A particle in a wavy disc with the harmonics 3, 4 and 5

A hard wall follows (0.6ρ cos t, ρ sin t), with ρ = 1 + 0.05 cos 3t − 0.05 cos 4t − 0.05 cos 5t. Bound the lowest eigenvalue λ of the continuum −∇² inside.

Bounds, including those on the sums u and v, are rounded outwards (lower ones down, upper ones up). Percentages come from the printed bounds.

The area is 0.60225π, so Faber–Krahn gives λ ≥ 9.602. In polar coordinates, these two sums solve −∇²ψ = k²ψ exactly, for k = 3.29 and 3.39:

u = J₀(3.29r) + 0.05 J₁(3.29r) cos θ − 0.82 J₂(3.29r) cos 2θ − 0.07 J₃(3.29r) cos 3θ − 0.53 J₄(3.29r) cos 4θ − 2.2 J₅(3.29r) cos 5θ
v = J₀(3.39r) + 0.03 J₁(3.39r) cos θ − 0.75 J₂(3.39r) cos 2θ − 0.05 J₃(3.39r) cos 3θ − 0.64 J₄(3.39r) cos 4θ − 1.8 J₅(3.39r) cos 5θ

Along the part of the wall that symmetry doesn't repeat, with each term rounded to three decimals and left out if that gives zero:

t | r, θ | u on the wall | v on the wall
0° | 0.570, 0.0° | 0.296 + 0.029 − 0.266 − 0.008 − 0.014 − 0.011 = 0.026 | 0.263 + 0.017 − 0.253 − 0.006 − 0.019 − 0.011 = −0.009
15° | 0.633, 24.1° | 0.176 + 0.026 − 0.203 − 0.003 + 0.002 + 0.009 = 0.007 | 0.141 + 0.015 − 0.192 − 0.002 + 0.003 + 0.009 = −0.026
30° | 0.770, 43.9° | −0.065 + 0.018 − 0.014 + 0.010 + 0.041 + 0.035 = 0.025 | −0.102 + 0.010 − 0.013 + 0.008 + 0.054 + 0.033 = −0.010
45° | 0.866, 59.0° | −0.205 + 0.010 + 0.185 + 0.020 + 0.033 − 0.032 = 0.011 | −0.237 + 0.006 + 0.171 + 0.015 + 0.044 − 0.030 = −0.031
60° | 0.871, 70.9° | −0.211 + 0.006 + 0.310 + 0.017 − 0.014 − 0.077 = 0.031 | −0.243 + 0.004 + 0.286 + 0.013 − 0.019 − 0.072 = −0.031
75° | 0.872, 80.9° | −0.212 + 0.003 + 0.375 + 0.009 − 0.049 − 0.056 = 0.070 | −0.245 + 0.002 + 0.346 + 0.007 − 0.065 − 0.052 = −0.007
90° | 0.950, 90.0° | −0.300 + 0.398 − 0.079 = 0.019 | −0.325 + 0.362 − 0.104 = −0.067
105° | 1.036, 99.1° | −0.366 − 0.001 + 0.365 − 0.012 − 0.081 + 0.114 = 0.019 | −0.382 − 0.001 + 0.326 − 0.009 − 0.106 + 0.105 = −0.067
120° | 1.008, 109.1° | −0.348 − 0.003 + 0.307 − 0.021 − 0.022 + 0.142 = 0.055 | −0.367 − 0.002 + 0.276 − 0.016 − 0.029 + 0.131 = −0.007
135° | 0.866, 121.0° | −0.205 − 0.010 + 0.185 − 0.020 + 0.033 + 0.032 = 0.015 | −0.237 − 0.006 + 0.171 − 0.015 + 0.044 + 0.030 = −0.013
150° | 0.708, 136.1° | 0.040 − 0.019 − 0.013 − 0.009 + 0.031 − 0.024 = 0.006 | 0.003 − 0.011 − 0.012 − 0.007 + 0.041 − 0.023 = −0.009
165° | 0.605, 155.9° | 0.230 − 0.026 − 0.192 + 0.003 + 0.002 − 0.008 = 0.009 | 0.195 − 0.016 − 0.182 + 0.002 + 0.003 − 0.007 = −0.005
180° | 0.570, 180.0° | 0.296 − 0.029 − 0.266 + 0.008 − 0.014 + 0.011 = 0.006 | 0.263 − 0.017 − 0.253 + 0.006 − 0.019 + 0.011 = −0.009

A fine grid with a bound on the second derivative proves u ≥ 0.0041 and v ≤ −0.0034 on the whole wall. As v(0) = 1, a nodal domain of v lies inside, so λ ≤ 3.39² = 11.4921. If u were negative somewhere inside, that nodal domain would have the level 3.29², and so by Faber–Krahn an area of at least 0.5342π. For r ≤ 0.3, |Jₘ(x)| ≤ (x/2)ᵐ/m! gives u ≥ J₀(0.987) − 0.128 > 0. The remaining area 0.51225π is too small. So u is positive, and by Barta λ ≥ 3.29² = 10.8241. Linear programs for the coefficients, which must leave a margin for the gaps in the grid, give:

highest order | lower | upper | gap/upper | time
0 | 5.3 | 17.9 | 70% | 0.2 s
1 | 5.8 | 17.9 | 68% | 0.5 s
2 | 10.1 | 12.5 | 19% | 0.4 s
4 | 10.1 | 12.0 | 16% | 0.6 s
7 | 10.93 | 11.38 | 4.0% | 0.9 s
11 | 11.09 | 11.24 | 1.3% | 1.1 s
17 | 11.134 | 11.197 | 0.56% | 1.8 s

The best lower bound, 11.134, beats Faber–Krahn by 16%.